28 particles with the Riesz repulsion 1/r⁶ in a periodic 3D cell

28 identical classical particles lie in a periodic cell of volume 28, which is a 2 : 2 : 1 box. They and their images interact by v(r) = 1/r⁶. Enclose e₀, the least value of the energy per particle e.

Bounds are rounded outwards (lower ones down, upper ones up). Gaps come from the printed bounds.

The edges are 3.826, 3.826, 1.913, and the wave exp(2πik·x) with indices (n₁ n₂ n₃) has k² = q/14.637, where q = n₁² + n₂² + 4n₃². Take Ewald's split v = s + w with s = ∫ exp(−τr²) τ² dτ/Γ(3) over τ > π, and let a hat denote the Fourier transform. Then e = b + ½ Σ s(r) + ½ Σ m ŵ(k). The first sum is over a particle's partners and images, averaged over particles, and the second over k ≠ 0, with m = |Σ exp(2πik·x)|²/784. The constant is b = [ŵ(0) − w(0)]/2 = 2.5839. Both sums are nonnegative, so e₀ ≥ 2.58.

A Bravais lattice fits if its reciprocal basis has integer indices with determinant ±28. The best found are:
basis | q | first three r (partners) | ½ Σ s | ½ Σ m ŵ | e, at most
(3 −1 −1) (1 4 0) (0 2 −2) | 14, 17, 20 | 1.052 (2), 1.067 (2), 1.069 (2) | 0.8572 | 0.3281 | 3.770
(0 4 0) (3 2 −1) (1 2 2) | 16, 17, 21 | 0.985 (2), 1.127 (2), 1.135 (4) | 0.8775 | 0.3139 | 3.776
(0 4 0) (3 −2 1) (1 −1 −2) | 16, 17, 18 | 0.985 (2), 1.095 (2), 1.127 (2) | 0.896 | 0.320 | 3.800
(3 −1 1) (2 −3 −1) (1 2 −2) | 14, 17, 21 | 0.997 (2), 1.069 (2), 1.135 (4) | 0.9061 | 0.3321 | 3.823
The best of 304 numerical descents is lower by 0.057. A particle's nearest partners average 2 at 1.03, 2 at 1.09, 4 at 1.13–1.14, 2 at 1.16 and 2 at 1.22, and its verified energy gives e₀ ≤ 3.713.

Following Delsarte and Yudin, move a function g(x) = Σ g_k cos(2πk·x)/28 from the first sum to the second. Both stay nonnegative if g lies below s summed over images and g_k ≥ −ŵ(k), and the bound rises by [g₀ − g(0)]/2. Linear programs find g, and Taylor bounds on boxes prove the inequality. Gaps are relative to the 1.13 between b and the upper bound. Unused waves have g_k = 0, so their ½ Σ m ŵ is dropped, which is listed for the best trial on the same scale. The relaxed (dual) optimum can give an unused wave an impossible m ≤ −0.002, and the first with k² < 5.5 is named.
q up to | waves | lower bound | gap | dropped | violated | seconds
5 | 30 | 2.754 | 85% | 28% | m(1 1 1) = −0.37 | 0.3
10 | 78 | 3.140 | 51% | 28% | m(2 2 1) = −0.36 | 0.4
17 | 156 | 3.327 | 34% | 9.7% | m(4 2 1) = −0.052 | 0.6
34 | 424 | 3.563 | 13% | under 0.1% | m(0 0 3) = −0.061 | 1.2
53 | 830 | 3.582 | 12% | under 0.1% | m(7 2 1) = −0.054 | 2.9
70 | 1260 | 3.583 | 12% | under 0.1% | m(2 2 4) = −0.022 | 4.6
So 3.583 ≤ e₀ ≤ 3.713.

Some waves of the best certificate, with m averaged over those related by symmetry (uncertified; 0 means zero within the solvers' tolerance):
indices | number | q | k | ŵ | ŵ + g_k | m, relaxed | m, trial
(1 0 0) | 4 | 1 | 0.261 | 6.63 | 9.89 | 0 | 0
(1 1 0) | 4 | 2 | 0.370 | 4.60 | 7.12 | 0 | 0
(0 0 1) | 2 | 4 | 0.523 | 2.40 | 3.77 | 0 | 0
(2 2 1) | 8 | 12 | 0.905 | 0.253 | 0.218 | 0 | 0
(3 0 1) | 8 | 13 | 0.942 | 0.194 | 0.118 | 0 | 0
(3 2 0) | 8 | 13 | 0.942 | 0.194 | 0.131 | 0 | 0
(3 1 1) | 16 | 14 | 0.978 | 0.150 | 0.064 | 0 | 0.054
(0 0 2) | 2 | 16 | 1.046 | 0.0896 | 0 | 0.45 | 0.32
(4 0 0) | 4 | 16 | 1.046 | 0.0896 | 0.0084 | 0 | 0
(1 0 2) | 8 | 17 | 1.078 | 0.0695 | 0.0015 | 0 | 0
(3 2 1) | 16 | 17 | 1.078 | 0.0695 | 0 | 0.16 | 0.20
(4 1 0) | 8 | 17 | 1.078 | 0.0695 | 0 | 0.10 | 0
(1 1 2) | 8 | 18 | 1.109 | 0.0539 | 0 | 0.017 | 0
(3 3 0) | 4 | 18 | 1.109 | 0.0539 | 0 | 0.071 | 0
(2 0 2) | 8 | 20 | 1.169 | 0.0327 | 0 | 0.028 | 0
(4 0 1) | 8 | 20 | 1.169 | 0.0327 | 0 | 0.18 | 0
(4 2 0) | 8 | 20 | 1.169 | 0.0327 | 0 | 0.10 | 0.25
(2 1 2) | 16 | 21 | 1.198 | 0.0255 | 0 | 0.11 | 0.17
(4 1 1) | 16 | 21 | 1.198 | 0.0255 | 0 | 0.19 | 0.20
(3 3 1) | 8 | 22 | 1.226 | 0.0199 | 0 | 0.17 | 0
Over all waves, and from unrounded values, the trial's ½ Σ (ŵ + g_k) m is 37% of the gap, with 22% from (3 1 1), and its pairs' s − g is the rest.

The infinite fcc crystal has e = 3.613. That lies within the enclosure, so no frustration is proved.